Weighted clusters for the transverse-field Ising antiferromagnet on a 1/6-depleted kagome lattice, J = (1, 1, 1, 1), h = 0.5

Spins 1/2 with Pauli matrices X, Y, Z sit on an infinite kagome lattice with 1/6 of its sites removed. Its 2D cell has ten sites (A1, A2, B1, B2, C1 to C4, D1, D2), and B2(−1,0) is B2 shifted by (−1,0) cells. Each cell's 16 bonds form four symmetry classes:
class 1, J₁ = 1: A1–C1, A1–C3, A2–C2, A2–C4 (making three-site paths)
class 2, J₂ = 1: A1–B1, A1–B2, A2–B1, A2–B2(−1,0) (making chains)
class 3, J₃ = 1: C1–D1, C2–D1(0,1), C3–D2, C4–D2(−1,1) (making three-site paths)
class 4, J₄ = 1: B1–C1, B1–C2, B2–C3, B2–C4(1,0) (making three-site paths)
H = Σ J ZᵢZⱼ − h Σ Xᵢ counts each bond once, with h = 0.5. Bound the ground-state energy per site, e.

Bounds are rounded outwards (lower ones down, upper ones up), and a tiny safety margin can shift even round values. Unless stated otherwise, gaps and percentages come from the printed numbers.

Let z₁, z₂, z₃, z₄ be the means of ⟨ZZ⟩ over each class and x(A), x(B), x(C), x(D) those of ⟨X⟩ over each letter's sites. Then e = 0.4 z₁ + 0.4 z₂ + 0.4 z₃ + 0.4 z₄ − 0.1 x(A) − 0.1 x(B) − 0.2 x(C) − 0.1 x(D). A site's X term anticommutes with its half of its bonds, of norm 2 at an A site, 2 at a B site, 1.5 at a C site and 1 at a D site. Their squares add, so e ≥ −(1/5)√(0.5² + 2²) − (1/5)√(0.5² + 2²) − (2/5)√(0.5² + 1.5²) − (1/5)√(0.5² + 1²) ≥ −1.6807.

Any state bounds e from above. These repeat a unit along the given cell vectors, perhaps with commuting or disjoint gates on top, so that interval arithmetic can evaluate them on the infinite lattice.
optimized unit | repeated by | e ≤
ten unentangled spins | (1,0) (0,1) | −0.95 + 10⁻⁶
ten spins with 16 commuting gates exp(−iθSᶻSᶻ), one a bond, in local axes | (1,0) (0,1) | −0.9648
two 10-site clusters | (2,0) (0,1) | −0.9662
one 11-site and one 9-site cluster joined by three 4-site and one 2-site gate | (1,0) (0,2) | −0.9758

For Anderson's cluster bound, spread one cell's total couplings, 4 for z₁, 4 for z₂, 4 for z₃, 4 for z₄, −1 for x(A), −1 for x(B), −2 for x(C) and −1 for x(D), over the matching terms in a cluster, to make an operator W. Averaged over its symmetry copies, ⟨W⟩ = 10e in the ground state, so e ≥ λ/10 for its lowest eigenvalue λ. The weights can be tuned, and other terms added with weights that cancel over equivalent places, since neither changes that average. These are five of 37 clusters tried with tuned weights, each the best trade-off of bound and simplicity in its size range, except IV, picked as a weaker contrast:
I, C1 with its three neighbours and two further sites: C1, A1, B1, D1, C3, C2(0,−1)
II, C1 with its three neighbours and four further sites: C1, A1, B1, D1, C3, B2, C2(0,−1), C2
III, C1 with its three neighbours and seven further sites: C1, A1, B1, D1, A2, C2, C3, B2, C2(0,−1), B2(−1,0), D2
IV, D1 with its two neighbours and eight further sites: D1, C1, C2(0,−1), A1, A2(0,−1), B1, B1(0,−1), C3, C4(0,−1), B2, B2(−1,−1)
V, D1 with its two neighbours and ten further sites: D1, C1, C2(0,−1), A1, A2(0,−1), B1, B1(0,−1), C3, C4(0,−1), B2, B2(−1,−1), A2, A1(0,−1)

The table has certified lower bounds on e, with the number of free weights in brackets. The gap is from a row's best bound to the best trial state's energy, relative to that energy's magnitude, 0.9758.
cluster | sites | bonds by class | equal weights | tuned weights | added pair terms | added three-site terms | gap | seconds
I | 6 | 2+1+2+1 | −1.2613 | −1.0031 (4) | −1.0018 (8) | −1.0017 (12) | 2.7% | 0.2
II | 8 | 2+2+2+3 | −1.1467 | −0.9919 (9) | −0.9896 (22) | −0.9894 (58) | 1.4% | 2
III | 11 | 3+4+3+3 | −1.0932 | −0.9855 (16) | −0.9825 (64) | not run | 0.69% | 13
IV | 11 | 4+4+2+4 | −1.0331 | −0.9917 (5) | −0.9903 (14) | not run | 1.5% | 2
V | 13 | 4+6+2+4 | −1.1506 | −0.9916 (7) | −0.9841 (24) | not run | 0.85% | 25
On III, tuned weights close 92% of the gap from −1.0932 and added pair terms 2.6%.

Number the sites of II from 1 to 8. Each row's terms share its weight evenly.
for | terms | equal weight | mean in a ground state of that W | tuned weight
z₁ | 1–2 | 2 | −0.957 | 3
z₁ | 2–5 | 2 | −0.809 | 1
z₂ | 2–3 | 2 | −0.922 | 3.07
z₂ | 2–6 | 2 | −0.809 | 0.93
z₃ | 1–4 | 2 | −0.944 | 2.94
z₃ | 4–7 | 2 | −0.932 | 1.06
z₄ | 1–3 | 4/3 | 0.902 | 3.1
z₄ | 3–8 | 4/3 | −0.889 | 0.18
z₄ | 5–6 | 4/3 | 0.639 | 0.72
x(A) | 2 | −1 | 0.159 | −1
x(B) | 3 | −0.5 | 0.306 | −0.94
x(B) | 6 | −0.5 | 0.566 | −0.06
x(C) | 1 | −0.5 | 0.208 | −1.71
x(C) | 5 | −0.5 | 0.566 | 0
x(C) | 7 | −0.5 | 0.276 | −0.29
x(C) | 8 | −0.5 | 0.406 | 0
x(D) | 4 | −1 | 0.265 | −1
Equal weights let z₄ be −0.889 on 3–8 but 0.902 on the equivalent 1–3. Tuning gives these two terms the weights 0.18 and 3.1, and both means become −0.400 in a mixture of the tuned W's lowest states. With these rounded weights, interval Cholesky factorization proves W ≥ −9.9187, so e ≥ −0.9919.

That optimum still tells apart operators that the lattice makes equivalent. Added terms equalize the sets (a), (b) and (c) in turn, each the best of up to four tried, using five of the 13 further free weights.
set | added terms | mean just before its turn | weight
(a) | Y₁Y₃ | 0.172 | 0.077
(a) | Y₃Y₈ | 0.082 | −0.171
(a) | Y₅Y₆ | 0.380 | 0.094
(b) | Y₂Y₃ | 0.358 | 0.219
(b) | Y₂Y₆ | 0.304 | −0.219
(c) | X₁X₃ | 0.336 | −0.106
(c) | X₃X₈ | 0.367 | 0.197
(c) | X₅X₆ | 0.322 | −0.091
The 17 earlier weights are now 3.371, 0.629, 3.488, 0.512, 2.973, 1.027, 3.382, 0.186, 0.432, −1, −0.993, −0.007, −1.619, 0.005, −0.248, −0.138, −1. With this rounding, W ≥ −9.8985, so e ≥ −0.9899, a gain of 0.002. With unrounded weights, the three steps bring 41%, 41% and 18% of the gain. The table's −0.9896 comes from a separate certificate, with all 22 free weights tuned to seven decimals.

The best lower bound is the table's entry for III with added pair terms, whose certificate isn't printed. So −0.9825 ≤ e ≤ −0.9758, which is 0.0258 to 0.0325 below the unentangled state's −0.95. Diagonalizing 10 sites with periods (1,0) (0,1) gives an uncertified −0.9846, which the lower bound rules out for the infinite lattice.
uncertified mean | optimum of cluster III | best trial state | difference × coefficient in e
z₁ | −0.4088 | −0.5138 | −0.0420
z₂ | −0.1038 | 0.0834 | 0.0749
z₃ | −0.8673 | −0.9058 | −0.0154
z₄ | −0.4369 | −0.5150 | −0.0312
x(A) | 0.7043 | 0.7255 | −0.0021
x(B) | 0.6915 | 0.7243 | −0.0033
x(C) | 0.4024 | 0.3119 | 0.0181
x(D) | 0.3562 | 0.2799 | 0.0076
The last column adds up to 0.0066, which differs from cluster III's gap of 0.0067 owing to rounding.

Retuning cluster III, without added terms, at other values of h gives these bounds, beside some of its uncertified means:
h | e ≥ | x(A) | x(B) | x(C) | x(D)
0.1 | −0.8269 | 0.64 | 0.63 | 0.07 | 0.05
0.3 | −0.8951 | 0.69 | 0.67 | 0.22 | 0.18
0.7 | −1.1006 | 0.75 | 0.72 | 0.58 | 0.53
0.9 | −1.2371 | 0.79 | 0.77 | 0.70 | 0.67
1.3 | −1.5529 | 0.85 | 0.84 | 0.84 | 0.83
Used as a trial state at another h, the original ground state has energy e + (−0.2 x(A) − 0.2 x(B) − 0.4 x(C) − 0.2 x(D))(h − 0.5), which can't be below that row's bound. Since e ≤ −0.9758, h = 0.7 gives 0.2 x(A) + 0.2 x(B) + 0.4 x(C) + 0.2 x(D) ≤ (−1.1006 + 0.9758)/(−0.2) ≤ 0.624 and h = 0.3 gives 0.2 x(A) + 0.2 x(B) + 0.4 x(C) + 0.2 x(D) ≥ (−0.8951 + 0.9758)/0.2 ≥ 0.403.